The scattering parameter of the finite-range potential r⁶ in the d wave, bounded by its Born series

In the continuum in three dimensions, H = −∇² + g v(r) (ħ = 1, mass ½), with v(r) = r⁶ for r < 1 and v = 0 beyond. At zero energy and ℓ = 2 the radial function R approaches r² − a/r³. How tightly do N Born terms confine a at g = 1200 and g = −30, and what changes with ℓ = 3?

Bounds are rounded outwards (lower ones down, upper ones up), as is the limit on the eigenvalues x, but coefficients in formulas go to the nearest. Percentages, except shares of μ, come from the printed numbers.

Expand R/r² = Σ(−g)ⁿfₙ from the free solution f₀ = 1. Later orders are bounded and solve −fₙ₊₁″ − 6fₙ₊₁′/r = v fₙ with fₙ₊₁′(1) = −5fₙ₊₁(1). Then a = m₀g − m₁g² + m₂g³ − …, with mₙ = fₙ₊₁(1).

v f₀ = r⁶
f₁ = 1/40 − r⁸/104
m₀ = 1/65 ≈ 0.01538462
v f₁ = r⁶/40 − r¹⁴/104
f₂ = 21/41600 − r⁸/4160 + r¹⁶/34944
m₁ = 2/6825 ≈ 0.0002930403
v f₂ = 21r⁶/41600 − r¹⁴/4160 + r²²/34944
f₃ = 1033/104832000 − 21r⁸/4326400 + r¹⁶/1397760 − r²⁴/24321024
m₂ = 73/12865125 ≈ 5.674255×10⁻⁶
m₃ = 262/2380048125, m₄ ≈ 2.136128×10⁻⁹, m₅ ≈ 4.145267×10⁻¹¹, m₆ ≈ 8.044142×10⁻¹³

These are moments of a positive measure μ on the eigenvalues x of the Birman–Schwinger kernel K = √v (−∇²)⁻¹ √v, and a = ∫ g dμ/(1 + gx). Here Tr K = 1/40 = 0.025, which exceeds each x, so 0 < x < 1/40. For g > −40, Jensen's inequality for dμ shows that (g/65)/(1 + 2g/105) is below a for repulsion and above it for attraction. For x dμ it gives a ≤ g/65 − (2g²/6825)/(1 + 73g/3770). For (1 − 40x)dμ, whose mean is (m₁ − 40m₂)/(m₀ − 40m₁) = 34/1885, it gives a ≥ (29g/2205)/(1 + 34g/1885) + (64g/28665)/(1 + g/40). With m₀m₂ − m₁² = 1/702435825, m₀m₃ − m₁m₂ = 4/129950627625 and m₁m₃ − m₂² = 1/16330462204875, the two-point Gauss rule sharpens the first formula to (g/65 + 2g²/50505)/(1 + 4g/185 + 3g²/69745). Decimals are shown rounded, while these formulas, the Born sums and the bounds use unrounded ones. The tables use such rules for N moments, fixing nodes at the ends of the range as needed (Radau, Lobatto), and gaps are relative to a as found by direct integration.

At g = 1200 the series diverges, its radius being below m₀/m₁ ≈ 52.50:
N | Born sum | lower | upper | gap
1 | 18.46 | 0.595 | 18.5 | 2090%
2 | −403.5 | 0.773 | 4.85 | 475%
3 | 9402 | 0.783 | 1.051 | 31%
4 | −218900 | 0.8492 | 1.027 | 21%
5 | 5097000 | 0.8497 | 0.8644 | 1.7%
6 | −1.187×10⁸ | 0.85736 | 0.8640 | 0.77%
7 | 2.764×10⁹ | 0.85739 | 0.85805 | 0.077%
Direct integration (uncertified) gives 0.85787, so the upper bound has 95% of the slack at N = 4. The hard sphere's a ≤ 1 beats the upper bound up to N = 4.

At g = −30 the sector has no bound state, since 30 < 40:
N | Born sum | lower | upper | gap
1 | −0.4615 | −1.85 | −0.46 | 127%
2 | −0.7253 | −1.52 | −1.076 | 41%
3 | −0.8785 | −1.128 | −1.0908 | 3.4%
4 | −0.9676 | −1.0947 | −1.0918686 | 0.26%
5 | −1.020 | −1.091902 | −1.09187695 | 0.0023%
Direct integration (uncertified) gives −1.09187716, so the four-term sum misses by 11% and the Gauss rule by 0.00078%.

With ℓ = 3, R approaches r³ − a/r⁴, R/r³ = Σ(−g)ⁿfₙ, f₀ = 1 and −fₙ₊₁″ − 8fₙ₊₁′/r = v fₙ with fₙ₊₁′(1) = −7fₙ₊₁(1):
v f₀ = r⁶
f₁ = 1/56 − r⁸/120
m₀ = 1/105 ≈ 0.009523810
v f₁ = r⁶/56 − r¹⁴/120
f₂ = 23/94080 − r⁸/6720 + r¹⁶/44160
m₁ = 2/16905 ≈ 0.0001183082
v f₂ = 23r⁶/94080 − r¹⁴/6720 + r²²/44160
f₃ = 1153/363525120 − 23r⁸/11289600 + r¹⁶/2472960 − r²⁴/32855040
m₂ = 83/55025775 ≈ 1.508384×10⁻⁶
m₃ = 58/3004407315
Now Tr K = 1/56 ≈ 0.017857, so 0 < x < 1/56. For g > −56, (31g/3703)/(1 + 38g/3255) + (64g/55545)/(1 + g/56) ≤ a ≤ g/105 − (2g²/16905)/(1 + 83g/6510). At g = 1200 that is 0.730 ≤ a ≤ 0.977, around the integrated 0.8070, a gap of 31% again. The Gauss rule (g/105 + 2g²/94185)/(1 + 4g/273 + g²/42315) gives a ≥ 0.7984. Numerically, the largest x is 1/78.08 instead of 1/51.53, and its share of μ 96% instead of 98%.